Sharing the kinetic energy among the terms of the potential −10/√r + ln r + r in four dimensions

In the continuum in four dimensions, H = −∇² + V(r) (ħ = 1, mass ½), with V(r) = −10/√r + ln r + r. Bound the lowest level E for ℓ = 0, ℓ = 2 and ℓ = 4 by splitting H into three one-term problems. Errors, in brackets, are relative to the kinetic energy.

Bounds are rounded outwards (lower ones down, upper ones up), and the scaled levels ε are rounded down. Errors come from the printed numbers.

Give each term a share x of T = −∇². The lowest level of a sum is at least the sum of the lowest levels, which by scaling are 10^(4/3) ε/x^(1/3) for −10/√r, [ε − ½ ln(1/x)] for ln r and x^(1/3) ε for r. Each ε is the level for coefficients of unit size. It depends on λ, where the centrifugal term is (λ² − ¼)/r². Validated node counts bound ε from below. The best shares make ⟨T⟩ equal in the pieces' own ground states. Next, λ²/r² can have its own shares y, so that a piece's kinetic part is proportional to x(−d²/dr² − 1/(4r²)) + yλ²/r², and its own λ is λ√(y/x). The best y make the pieces agree on ⟨1/r²⟩ too. Moments are uncertified, as is a piece's slack, which is its energy in the true state minus its lowest level. Errors are measured from the middle of the true level's interval.

For ℓ = 0, λ = 1, and the true level has −6.324330 < E < −6.324329, ⟨T⟩ ≈ 3.72 and ⟨1/r²⟩ ≈ 2.23. With ε = −0.34284, 1.38618 and 2.87209, equal shares give −10.653 + 0.837 + 1.991, or E ≥ −7.83 (40%), and ⟨T⟩ ≈ 10.7, 1.50 and 1.99. Shares 0.734, 0.135 and 0.131 give −8.1883 + 0.3849 + 1.4587, or E ≥ −6.345 (0.56%), with ⟨T⟩ ≈ 3.72, 3.70 and 3.71, and ⟨1/r²⟩ ≈ 2.29, 2.15 and 1.97. With both kinds of share:
term | x | y | own λ | ε | level | ⟨1/r²⟩ | share of slack
−10/√r | 0.67 | 0.774 | 1.0748 | −0.332693 | −8.19129 | 2.23 | 27%
ln r | 0.15 | 0.125 | 0.91287 | 1.33432 | 0.38576 | 2.23 | 2%
r | 0.18 | 0.101 | 0.74907 | 2.61075 | 1.47409 | 2.23 | 71%
This sums to E ≥ −6.3315 (0.19%), so y removes 65% of the error. The radial function exp(−½r/b) has ⟨H⟩ ≈ 0.25/b² − 5.53892/√b + 1.25612 + ln b + 4b. At b = 0.259 that is 3.727 − 10.884 − 0.095 + 1.036, so E ≤ −6.21 (3.1%). The radial function exp(−½(r/b)^1.3) has ⟨H⟩ ≈ 0.6816716/b² − 7.142067/√b + 0.732859 + ln b + 2.308578b. At b = 0.428 that is 3.721240 − 10.916968 − 0.115773 + 0.988071, so E ≤ −6.32343 (0.024%).

For ℓ = 2, λ = 3, and the true level has −0.930015 < E < −0.930014, ⟨T⟩ ≈ 3.34 and ⟨1/r²⟩ ≈ 0.299. With ε = −0.200595, 2.15784 and 4.65816, equal shares give −6.233 + 1.609 + 3.230, or E ≥ −1.40 (14%), and ⟨T⟩ ≈ 6.23, 1.50 and 3.23. Shares 0.533, 0.15 and 0.317 give −5.3302 + 1.2093 + 3.1761, or E ≥ −0.945 (0.45%), with ⟨T⟩ ≈ 3.33, 3.33 and 3.34, and ⟨1/r²⟩ ≈ 0.307, 0.299 and 0.287. With both kinds of share:
term | x | y | own λ | ε | level | ⟨1/r²⟩
−10/√r | 0.42 | 0.559 | 3.4610 | −0.185177 | −5.32726 | 0.300
ln r | 0.15 | 0.15 | 3.0000 | 2.15784 | 1.20928 | 0.299
r | 0.43 | 0.291 | 2.4679 | 4.22122 | 3.18611 | 0.299
This sums to E ≥ −0.9319 (0.056%), so y removes 87% of the error. The radial function r² exp(−½(r/b)^1.4) has ⟨H⟩ ≈ 1.298642/b² − 5.611035/√b + 1.180661 + ln b + 3.412215b. At b = 0.624 that is 3.335188 − 7.103145 + 0.709056 + 2.129222, so E ≤ −0.92967 (0.010%).

For ℓ = 4, λ = 5, and the true level has 1.99063267 < E < 1.99063268, ⟨T⟩ ≈ 3.51 and ⟨1/r²⟩ ≈ 0.122. With ε = −0.149577, 2.58871 and 6.14867, equal shares give −4.648 + 2.039 + 4.263, or E ≥ 1.65 (9.7%), and ⟨T⟩ ≈ 4.65, 1.50 and 4.26. Shares 0.411, 0.142 and 0.447 give −4.3343 + 1.6127 + 4.7013, or E ≥ 1.979 (0.33%), with ⟨T⟩ ≈ 3.52, 3.52 and 3.51, and ⟨1/r²⟩ ≈ 0.125, 0.123 and 0.119. With both kinds of share:
term | x | y | own λ | ε | level | ⟨1/r²⟩
−10/√r | 0.29 | 0.429 | 6.0813 | −0.133007 | −4.329208 | 0.122
ln r | 0.13 | 0.144 | 5.2623 | 2.63362 | 1.613510 | 0.122
r | 0.58 | 0.427 | 4.2901 | 5.64248 | 4.705575 | 0.122
This sums to E ≥ 1.98987 (0.022%), so y removes 93% of the error. The radial function r⁴ exp(−½(r/b)^1.5) has ⟨H⟩ ≈ 2.21919725/b² − 5.14596463/√b + 1.343760985 + ln b + 3.94523955b. At b = 0.795 that is 3.51124916 − 5.77142734 + 1.11434782 + 3.13646544, so E ≤ 1.9906351 (0.000069%).